A gap by homotopy, when a simple bound is too crude: one Ge–Ge σ bond and two Ge–H σ bonds of digermane with its Ge1–Ge2 bond stretched to 3.05 Å

Digermane (Ge₂H₆, SMILES [GeH3][GeH3], with its heavy atoms numbered from the left), with its Ge1–Ge2 bond stretched from 2.36 to 3.05 Å. Bond lengths in Å: Ge1–H3, Ge1–H4 1.50. We keep 6 electrons in 6 delocalized RHF/def2-SVP orbitals, named by their main parts, and freeze the other 64. Filled in the mean field: 1 = σ(Ge1–H3) + σ(Ge1–H4) + σ(Ge1–Ge2), 2 = σ(Ge1–H3) − σ(Ge1–H4), 3 = σ(Ge1–Ge2). Empty: 4 = σ*(Ge1–Ge2), 5 = σ*(Ge1–H3) − σ*(Ge1–H4), 6 = σ*(Ge1–H3) + σ*(Ge1–H4).
H = Σ h_pq E_pq + ½ Σ (pq|rs) (E_pq E_rs − δ_qr E_ps), where E_pq = a†_p↑ a_q↑ + a†_p↓ a_q↓. It is defined by these rounded integrals, in millihartree, with h_pq = h_qp and (pq|rs) = (qp|rs) = (rs|pq). Any others are small, and are set to zero.
h11 = −2230, h22 = −2024, h33 = −1697, h44 = −1430, h55 = −1468, h66 = −1521, h13 = 53, h14 = −88, h16 = −93, h25 = 12, h34 = −227, h36 = −6, h46 = −66
(11|11) = 419, (11|22) = 400, (11|33) = 266, (11|44) = 261, (11|55) = 357, (11|66) = 402, (22|22) = 411, (22|33) = 244, (22|44) = 238, (22|55) = 365, (22|66) = 392, (33|33) = 352, (33|44) = 318, (33|55) = 265, (33|66) = 249, (44|44) = 313, (44|55) = 257, (44|66) = 244, (55|55) = 367, (55|66) = 354, (66|66) = 415
(12|12) = 139, (13|13) = 39, (14|14) = 26, (15|15) = 41, (16|16) = 64, (23|23) = 18, (24|24) = 10, (25|25) = 68, (26|26) = 70, (34|34) = 78, (35|35) = 22, (36|36) = 16, (45|45) = 21, (46|46) = 15, (56|56) = 70
(11|13) = −39, (11|14) = 13, (11|16) = 19, (11|25) = −27, (11|34) = 69, (11|36) = 8, (11|46) = 24, (22|13) = −48, (22|14) = 2, (22|16) = −18, (22|25) = −41, (22|34) = 65, (22|36) = 17, (22|46) = 24, (33|13) = 41, (33|14) = 22, (33|16) = 16, (33|25) = 23, (33|34) = −10, (33|36) = −7, (33|46) = −3, (44|13) = 34, (44|14) = 24, (44|16) = 24, (44|25) = 26, (44|34) = −6, (44|36) = −5, (44|46) = −1, (55|13) = −19, (55|14) = 17, (55|16) = −11, (55|25) = −7, (55|34) = 65, (55|36) = 6, (55|46) = 16, (66|13) = −49, (66|14) = 1, (66|16) = 7, (66|25) = −45, (66|34) = 67, (66|36) = 8, (66|46) = 20
(12|15) = −30, (12|23) = −40, (12|24) = −14, (12|26) = −75, (12|35) = 41, (12|45) = 38, (12|56) = 86, (13|14) = 20, (13|16) = 8, (13|25) = 31, (13|34) = −15, (13|36) = −4, (13|46) = −3, (14|16) = 15, (14|25) = 24, (14|34) = 18, (14|36) = −2, (14|46) = 7, (15|23) = 20, (15|24) = 17, (15|26) = 41, (15|35) = −6, (15|56) = −36, (16|25) = 41, (16|34) = 8, (16|36) = −21, (16|46) = −7, (23|24) = 11, (23|26) = 27, (23|35) = −7, (23|45) = −5, (23|56) = −31, (24|26) = 15, (24|45) = 3, (24|56) = −15, (25|34) = 3, (25|36) = −21, (25|46) = −13, (26|35) = −27, (26|45) = −20, (26|56) = −61, (34|36) = −5, (34|46) = 7, (35|45) = 20, (35|56) = 25, (36|46) = 12, (45|56) = 21

The aim is a proved window on the lowest singlet level of one symmetry, starting from an operator below H whose levels can be written down. The exact low levels and their states were computed first, by diagonalization. No proof relies on them, but they were used to pose the problem, and help to choose the symmetry, where to start, which bounds to try or keep and when to stop. A ket such as |22ud00⟩ is the normalized, spin-adapted configuration with those occupations n1, n2, …, where u and d are single electrons that raise and lower the running spin by ½ (Condon–Shortley phases, creators in orbital order). Numbers are shown rounded, so 0.00 need not be exactly zero, and bounds are rounded outwards. Any number whose inputs aren't all shown comes from unrounded values, and a list of the lowest or largest may stop within a tie.

Setting up
Every term of H conserves the parity of n2 + n5. E₁ ≤ E₂ ≤ … are the levels of H on the 95 singlet configurations of 6 electrons with n2 + n5 even.
Measure energies from ⟨222000|H|222000⟩ = 2h11 + 2h22 + 2h33 + (11|11) + (22|22) + (33|33) + 4(11|22) + 4(11|33) + 4(22|33) − 2(12|12) − 2(13|13) − 2(23|23) = −2·2230 − 2·2024 − 2·1697 + 419 + 411 + 352 + 4·400 + 4·266 + 4·244 − 2·139 − 2·39 − 2·18 = −7472. The mean field of |222000⟩, F_pq = h_pq + Σ_r n_r [(pq|rr) − ½(pr|rq)], has F11 = −657, F22 = −482, F33 = −382, F44 = 90, F55 = 375 and F66 = 415, with the rest at most 2 in size.
The lowest diagonal energies:
  |222000⟩ at 0
  ⟨22ud00|H|22ud00⟩ = F44 − F33 − (33|44) + 2(34|34) = 90 + 382 − 318 + 2·78 = 310 (σ(Ge1–Ge2) → σ*(Ge1–Ge2))
  ⟨220200|H|220200⟩ = 2F44 − 2F33 + (33|33) + (44|44) − 4(33|44) + 2(34|34) = 2·90 + 2·382 + 352 + 313 − 4·318 + 2·78 = 493 (σ(Ge1–Ge2)² → σ*(Ge1–Ge2)²)
  ⟨u22d00|H|u22d00⟩ = F44 − F11 − (11|44) + 2(14|14) = 90 + 657 − 261 + 2·26 = 538
  |22u00d⟩ at 580, |2u20d0⟩ at 628

A trial state for E₁
Let ψ be the normalized lowest state in a trial space of selected configurations, with the mean μ (an upper bound), the residual r = (H − μ)ψ and the variance σ² = |r|². Select |222000⟩. Then μ = 0.0 and σ² = 36800. Adding a configuration f, with residual r and Δ = H_ff − μ, should lower μ by the second-order gain √(Δ²/4 + r²) − Δ/2 ≈ r²/Δ. Each addition cancels its share of σ², but brings new residuals.
Candidates to add:
  |220200⟩: r = 78, Δ = 493, gain 12, share 17%
  |2ud0ud⟩: r = 48, Δ = 1157, gain 2.0, share 6%
  |202020⟩: r = 68, Δ = 1168, gain 3.9, share 13%
  |202002⟩: r = 70, Δ = 1192, gain 4.1, share 13%
  |ud2ud0⟩: r = −41, Δ = 1272.5, gain 1.3, share 5%
  |ud20ud⟩: r = −82, Δ = 1497.5, gain 4.5, share 18%
  |022002⟩: r = 64, Δ = 1498, gain 2.7, share 11%
Add all but |2ud0ud⟩ and |ud2ud0⟩, the best five of these for μ. Then μ = −28.0 and σ² = 11200. If the first level is E and the second is at least β > μ, then ⟨(H − E)(H − β)⟩ ≥ 0 gives Temple's bound E ≥ μ − σ²/(β − μ), whose last term is the loss.

Dropping every square
For any occupations ν, put ρ_pp = n_p − ν_p and, for p < q, ρ_pq = E_pq + E_qp. With a and b running over these pairs, H = c + Σ u_a ρ_a + W, where W = ½ Σ (a|b) ρ_a ρ_b and u_pq = h_pq + Σ_r [ν_r (pq|rr) − ½(pr|rq)]. Any part of W with a positive definite matrix is a sum of squares and can be dropped, as in Onsager's argument.
Take ν from |222000⟩, so that u_pq = F_pq + ½ Σ_r (ν_r − 1)(pr|rq):
  u11 = −657 + ½(419 + 139 + 39 − 26 − 41 − 64) = −424
  u22 = −482 + ½(139 + 411 + 18 − 10 − 68 − 70) = −272
  u33 = −382 + ½(39 + 18 + 352 − 78 − 22 − 16) = −235.5
  u44 = 90 + ½(26 + 10 + 78 − 313 − 21 − 15) = −27.5
  u55 = 375 + ½(41 + 68 + 22 − 21 − 367 − 70) = 211.5
  u66 = 415 + ½(64 + 70 + 16 − 15 − 70 − 415) = 240
  u13 = −15.5, u14 = −14.5, u16 = −18, u25 = −6.5, u34 = −2.5, u36 = −4, u46 = −8.5
There W has the mean ½ Σ (pq|pq)⟨ρ_pq²⟩ = 26 + 41 + 64 + 10 + 68 + 70 + 78 + 22 + 16 = 395, so c = −395. The rounded matrix (a|b) is positive definite, by an exact check, once 0.5 is added to each (pq|pq) with p < q. As ρ_pq² ≤ 4, this shows that W ≥ −½·0.5·4·15 = −15. That leaves the one-electron operator 1453 + Σ u_pq E_pq. Rotating the orbitals within each symmetry to diagonalize u turns its diagonal into −426.3, −272.1, −234.3, −27.2, 211.6 and 240.8. The lowest fillings in this sector:
  222000, one singlet: 1453 − 2·426.3 − 2·272.1 − 2·234.26 = −412.3
  221100, one singlet: −412.33 + 234.26 − 27.2 = −205.3
  122100, one singlet: −412.3 + 426.3 − 27.2 = −13.2
  220200, one singlet: −412.3 + 2·234.26 − 2·27.2 = 1.8
  221001, one singlet: −412.3 + 234.26 + 240.76 = 62.7
  212010, one singlet: −412.33 + 272.09 + 211.587 = 71.3
So E₁ ≥ −413, E₂ ≥ −206, E₄ ≥ 1 and E₅ ≥ 62. With β = −206, which isn't above μ, there's no bound yet.

Putting the squares back gradually
Call that one-electron operator B. As V = H − B ≥ 0, every level of H(s) = B + sV rises with s. So start from a level of B that is high enough, and raise s, so that the level below rises towards it. A lower bound on that level there holds for all larger s, which leaves one level fewer to follow (Goerisch's and Plum's homotopy).
The eigenvalues θ₁ ≤ θ₂ ≤ … of H in a trial space of selected configurations (Ritz values) bound the levels from above. Their unit vectors φ_k, with the largest coefficient positive, have residuals r_k = (H − θ_k)φ_k outside that space. Lehmann's bound is Temple's for m states at once. If level m + 1 is at least β > θ_m, then levels 1 to m are at least the eigenvalues, in order, of the matrix L_kl = θ_k δ_kl − r_k·r_l/√((β − θ_k)(β − θ_l)). For every s, select the 64 configurations with at most three electrons moved from |222000⟩. Each bound is L's top eigenvalue. At each stage, scan all the remaining s up to 1, in steps of 0.02, and take the one with the highest bound plus 15s, which favours long steps. The rows show that s, up to two others near it and the one nearest the estimate. The homotopy was run from each of B's levels 3 to 8, in each of three trial spaces. The run below was picked, among those of at most four stages that raise s at least twice, for a wide gap at a low cost. A run with more stages reached β = 125 (computed).
At s = 0, θ₄ = 2 belongs to 0.99|220200⟩ + 0.12|u2d200⟩ + …, in which ⟨V⟩ = 501. So it should reach β = 62 near s = 60/501 = 0.12. From the scan:
  s = 0: θ₄ = 1.8, L44 = 1.8 − 1.61/60.2 = 1.8, level 4 ≥ 1
  s = 0.06: θ₄ = 32.0, L44 = 32.0 − 64.8/30.0 = 29.8, level 4 ≥ 29
  s = 0.1: θ₄ = 52.3, L44 = 52.34 − 184/9.66 = 33.3, the other entries lift the top eigenvalue to 40.9, level 4 ≥ 40
  s = 0.12: θ₄ = 62.6, too far
Take s = 0.1, so E₄ ≥ 40. There θ₃ = 40.2 leaves no room for another step, but the same matrix gives E₃ ≥ 32.
At s = 0.1, θ₂ = −154 belongs to 1.00|22ud00⟩ − 0.07|u22d00⟩ + …, in which ⟨V⟩ = 512. So it should reach β = 32 near s = 0.1 + 186/512 = 0.46. From the scan:
  s = 0.34: θ₂ = −32.9, L22 = −32.93 − 15.4/64.9 = −33.2, level 2 ≥ −34
  s = 0.44: θ₂ = 16.1, L22 = 16.1 − 38.0/15.9 = 13.7, level 2 ≥ 13
  s = 0.46: θ₂ = 25.9, L22 = 25.855 − 44.6/6.145 = 18.6, level 2 ≥ 18
Take s = 0.46, so E₂ ≥ 18.

Closing the window on E₁
With β = 18, E₁ ≥ −28.0 − 11230/46.0 = −273. From here, aim for a window of at most 2 on E₁.

Improving the trial state for E₁
The largest |r| are 49 on |2ud0ud⟩, 43 on |ud2ud0⟩ and 38 on |022020⟩. Totals above each cut:
  above 20: seven configurations, gain 6.9, share 75%
  above 10: 17 configurations, gain 8.4, share 95%
  above 5: 26 configurations, gain 8.8, share 98%
  above 2: 37 configurations, gain 8.8, share 99.7%
This step's goal is to bring the window on E₁ below 1.8. Of the cuts on |r| that were tried (30, 20, 10, 5 and 3), take the highest that meets the goal. Add all above 3, and then any whose new residuals are above it, which takes the trial space from six to 53 configurations. Then μ = −37.94 and σ² = 76.7. So E₁ ≥ −37.94 − 76.7/55.9 = −39.32.

Result
So E₁ lies in [−39.32, −37.94], a window of 1.38. Diagonalization gives E₁ = −38.001 and E₂ = 280 (computed).

A second case: one Ge–Ge σ bond and two Ge–H σ bonds of digermane with its Ge1–Ge2 bond stretched to 2.65 Å

Digermane (Ge₂H₆, SMILES [GeH3][GeH3], with its heavy atoms numbered from the left), with its Ge1–Ge2 bond stretched from 2.36 to 2.65 Å. Bond lengths in Å: Ge1–H3, Ge1–H4 1.50. We keep 6 electrons in 6 delocalized RHF/def2-SVP orbitals, named by their main parts, and freeze the other 64. Filled in the mean field: 1 = σ(Ge1–H3) + σ(Ge1–H4) + σ(Ge1–Ge2), 2 = σ(Ge1–H3) − σ(Ge1–H4), 3 = σ(Ge1–Ge2). Empty: 4 = σ*(Ge1–Ge2), 5 = σ*(Ge1–H3) − σ*(Ge1–H4), 6 = σ*(Ge1–H3) + σ*(Ge1–H4).
Now H has these integrals:
h11 = −2264, h22 = −2051, h33 = −1858, h44 = −1444, h55 = −1499, h66 = −1545, h13 = 54, h14 = −124, h16 = −95, h25 = 3, h34 = −186, h36 = 9, h46 = −70
(11|11) = 403, (11|22) = 388, (11|33) = 304, (11|44) = 282, (11|55) = 355, (11|66) = 390, (22|22) = 410, (22|33) = 271, (22|44) = 248, (22|55) = 366, (22|66) = 391, (33|33) = 368, (33|44) = 330, (33|55) = 287, (33|66) = 276, (44|44) = 324, (44|55) = 267, (44|66) = 254, (55|55) = 369, (55|66) = 356, (66|66) = 415
(12|12) = 129, (13|13) = 63, (14|14) = 31, (15|15) = 39, (16|16) = 58, (23|23) = 30, (24|24) = 11, (25|25) = 69, (26|26) = 69, (34|34) = 66, (35|35) = 25, (36|36) = 22, (45|45) = 21, (46|46) = 15, (56|56) = 69
(11|13) = −37, (11|14) = 27, (11|16) = 21, (11|25) = −19, (11|34) = 54, (11|36) = 3, (11|46) = 24, (22|13) = −60, (22|14) = 12, (22|16) = −17, (22|25) = −41, (22|34) = 58, (22|36) = 18, (22|46) = 25, (33|13) = 49, (33|14) = 19, (33|16) = 14, (33|25) = 19, (33|34) = −8, (33|36) = −9, (33|46) = −1, (44|13) = 46, (44|14) = 24, (44|16) = 24, (44|25) = 28, (44|34) = −10, (44|36) = −8, (44|46) = −1, (55|13) = −24, (55|14) = 24, (55|16) = −11, (55|25) = −7, (55|34) = 56, (55|36) = 7, (55|46) = 16, (66|13) = −61, (66|14) = 10, (66|16) = 8, (66|25) = −44, (66|34) = 60, (66|36) = 5, (66|46) = 20
(12|15) = −23, (12|23) = −53, (12|24) = −10, (12|26) = −71, (12|35) = 45, (12|45) = 39, (12|56) = 81, (13|14) = 17, (13|16) = 8, (13|25) = 38, (13|34) = −25, (13|36) = −7, (13|46) = −7, (14|16) = 15, (14|25) = 24, (14|34) = 22, (14|36) = −4, (14|46) = 8, (15|23) = 23, (15|24) = 17, (15|26) = 37, (15|35) = −8, (15|45) = 3, (15|56) = −34, (16|25) = 38, (16|34) = 4, (16|36) = −26, (16|46) = −6, (23|24) = 12, (23|26) = 36, (23|35) = −15, (23|45) = −9, (23|56) = −40, (24|26) = 14, (24|35) = −2, (24|45) = 4, (24|56) = −14, (25|34) = −1, (25|36) = −26, (25|46) = −13, (26|35) = −32, (26|45) = −20, (26|56) = −61, (34|36) = −6, (34|46) = 6, (35|45) = 20, (35|56) = 29, (36|46) = 13, (45|56) = 21

The aim is a proved window on the lowest singlet level of one symmetry, starting from an operator below H whose levels can be written down. Again the exact levels and states were used to pose the problem, and help to choose the symmetry, where to start, which bounds to try or keep and when to stop.

Setting up
Every term of H conserves the parity of n2 + n5. E₁ ≤ E₂ ≤ … are the levels of H on the 95 singlet configurations of 6 electrons with n2 + n5 even.
Measure energies from ⟨222000|H|222000⟩ = 2h11 + 2h22 + 2h33 + (11|11) + (22|22) + (33|33) + 4(11|22) + 4(11|33) + 4(22|33) − 2(12|12) − 2(13|13) − 2(23|23) = −2·2264 − 2·2051 − 2·1858 + 403 + 410 + 368 + 4·388 + 4·304 + 4·271 − 2·129 − 2·63 − 2·30 = −7757. The mean field of |222000⟩ has F11 = −669, F22 = −482, F33 = −433, F44 = 168, F55 = 384 and F66 = 420, with the rest at most 3 in size.
The lowest diagonal energies:
  |222000⟩ at 0
  ⟨22ud00|H|22ud00⟩ = F44 − F33 − (33|44) + 2(34|34) = 168 + 433 − 330 + 2·66 = 403 (σ(Ge1–Ge2) → σ*(Ge1–Ge2))
  ⟨u22d00|H|u22d00⟩ = F44 − F11 − (11|44) + 2(14|14) = 168 + 669 − 282 + 2·31 = 617
  ⟨22u00d|H|22u00d⟩ = F66 − F33 − (33|66) + 2(36|36) = 420 + 433 − 276 + 2·22 = 621
  |2u20d0⟩ at 638

A trial state for E₁
Select |222000⟩. Then μ = 0.0 and σ² = 35500.
Candidates to add:
  |220200⟩ (σ(Ge1–Ge2)² → σ*(Ge1–Ge2)²): r = 66, Δ = 706, gain 6.1, share 12%
  |2ud0ud⟩: r = 58, Δ = 1217.5, gain 2.8, share 9%
  |202020⟩: r = 69, Δ = 1185, gain 4.0, share 13%
  |202002⟩: r = 69, Δ = 1203, gain 3.9, share 13%
  |ud2ud0⟩: r = −41, Δ = 1332, gain 1.3, share 5%
  |ud20ud⟩: r = −75, Δ = 1512.5, gain 3.7, share 16%
  |022002⟩: r = 58, Δ = 1552, gain 2.2, share 9%
Add all but |ud2ud0⟩ and |022002⟩, the best five of these for μ. Then μ = −21.6 and σ² = 13300.

Dropping every square
Take ν from |222000⟩, so that u_pq = F_pq + ½ Σ_r (ν_r − 1)(pr|rq):
  u11 = −669 + ½(403 + 129 + 63 − 31 − 39 − 58) = −435.5
  u22 = −482 + ½(129 + 410 + 30 − 11 − 69 − 69) = −272
  u33 = −433 + ½(63 + 30 + 368 − 66 − 25 − 22) = −259
  u44 = 168 + ½(31 + 11 + 66 − 324 − 21 − 15) = 42
  u55 = 384 + ½(39 + 69 + 25 − 21 − 369 − 69) = 221
  u66 = 420 + ½(58 + 69 + 22 − 15 − 69 − 415) = 245
  u13 = −15.5, u14 = −14.5, u16 = −21.5, u25 = −7.5, u36 = −4.5, u46 = −5.5
There W has the mean ½ Σ (pq|pq)⟨ρ_pq²⟩ = 31 + 39 + 58 + 11 + 69 + 69 + 66 + 25 + 22 = 390, so c = −390. The rounded matrix (a|b) is positive definite, by an exact check, once 1 is added to each (pq|pq) with p < q. As ρ_pq² ≤ 4, this shows that W ≥ −½·1·4·15 = −30. That leaves the one-electron operator 1513 + Σ u_pq E_pq. Rotating the orbitals within each symmetry to diagonalize u turns its diagonal into −438.0, −272.1, −257.7, 42.3, 221.1 and 245.8. The lowest fillings in this sector:
  222000, one singlet: 1513 − 2·437.99 − 2·272.114 − 2·257.67 = −422.55
  221100, one singlet: −422.55 + 257.67 + 42.3 = −122.6
  122100, one singlet: −422.5 + 438.0 + 42.3 = 57.8
  212010, one singlet: −422.5 + 272.1 + 221.1 = 70.7
  221001, one singlet: −422.55 + 257.7 + 245.8 = 80.95
  220200, one singlet: −422.5 + 2·257.67 + 2·42.3 = 177.4
  202200, one singlet: −422.5 + 2·272.1 + 2·42.3 = 206.3
So E₁ ≥ −423, E₂ ≥ −123, E₅ ≥ 80 and E₆ ≥ 177. With β = −123, which isn't above μ, there's no bound yet.

Putting the squares back gradually
For every s, select the 64 configurations with at most three electrons moved from |222000⟩. The homotopy was run from each of B's levels 3 to 8, in each of three trial spaces. The run below was picked, among those of at most four stages that raise s at least twice, for a wide gap at a low cost. A run with more stages reached β = 217 (computed).
At s = 0, θ₅ = 81 belongs to 0.99|22u00d⟩ − 0.09|u2200d⟩ + …, in which ⟨V⟩ = 538. So it should reach β = 177 near s = 96/538 = 0.18. From the scan:
  s = 0.1: θ₅ = 134.4, L55 = 134.4 − 1.16/42.6 = 134.4, level 5 ≥ 134
  s = 0.16: θ₅ = 166.5, L55 = 166.53 − 3.71/10.5 = 166.2, level 5 ≥ 166
  s = 0.18: θ₅ = 177.3, too far
  s = 0.2: θ₅ = 188.1, too far
Take s = 0.16, so E₅ ≥ 166.
At s = 0.16, θ₄ = 160 belongs to 0.90|2u20d0⟩ + 0.41|22u00d⟩ + …, in which ⟨V⟩ = 534. So it should reach β = 166 near s = 0.16 + 6/534 = 0.17. From the scan:
  s = 0.16: θ₄ = 159.5, L44 = 159.52 − 2.82/6.48 = 159.1, level 4 ≥ 159
  s = 0.18: θ₄ = 170.1, too far
Take s = 0.16, so E₄ ≥ 159.
At s = 0.16, θ₃ = 145 belongs to 0.98|u22d00⟩ − 0.12|2u20d0⟩ + …, in which ⟨V⟩ = 529. So it should reach β = 159 near s = 0.16 + 14/529 = 0.19. From the scan:
  s = 0.16: θ₃ = 144.9, L33 = 144.86 − 4.90/14.1 = 144.5, level 3 ≥ 144
  s = 0.18: θ₃ = 155.4, L33 = 155.4 − 7.29/3.60 = 153.4, level 3 ≥ 153
  s = 0.2: θ₃ = 165.9, too far
Take s = 0.18, so E₃ ≥ 153.
At s = 0.18, θ₂ = −28 belongs to 1.00|22ud00⟩ − 0.07|u22d00⟩ + …, in which ⟨V⟩ = 516. So it should reach β = 153 near s = 0.18 + 181/516 = 0.53. From the scan:
  s = 0.4: θ₂ = 83.4, L22 = 83.37 − 29.5/69.6 = 82.95, level 2 ≥ 82
  s = 0.46: θ₂ = 113.2, L22 = 113.19 − 48.8/39.8 = 111.96, level 2 ≥ 111
  s = 0.52: θ₂ = 142.8, L22 = 142.8 − 76.6/10.2 = 135.3, level 2 ≥ 135
  s = 0.54: θ₂ = 152.6, L22 = 152.5624 − 88.18/0.4376 = −48.9, level 2 ≥ −49
Take s = 0.52, so E₂ ≥ 135.

Closing the window on E₁
With β = 135, E₁ ≥ −21.6 − 13300/157 = −107. From here, aim for a window of at most 1 on E₁.

Improving the trial state for E₁
The largest |r| are 57 on |022002⟩, 44 on |ud2ud0⟩ and 38 on |u2d002⟩. Totals above each cut:
  above 20: 10 configurations, gain 8.5, share 89%
  above 10: 17 configurations, gain 9.0, share 95%
  above 5: 27 configurations, gain 9.4, share 99%
  above 3: 35 configurations, gain 9.5, share 99.5%
This step's goal is to bring the window on E₁ below 0.92. Of the cuts on |r| that were tried (50, 30, 20, 10, 5 and 3), take the highest that meets the goal. Add all above 3, and then any whose new residuals are above it, which takes the trial space from six to 52 configurations. Then μ = −31.96 and σ² = 93.8. So E₁ ≥ −31.96 − 93.8/167 = −32.53.

Result
So E₁ lies in [−32.53, −31.96], a window of 0.57. Diagonalization gives E₁ = −32.039 and E₂ = 371 (computed).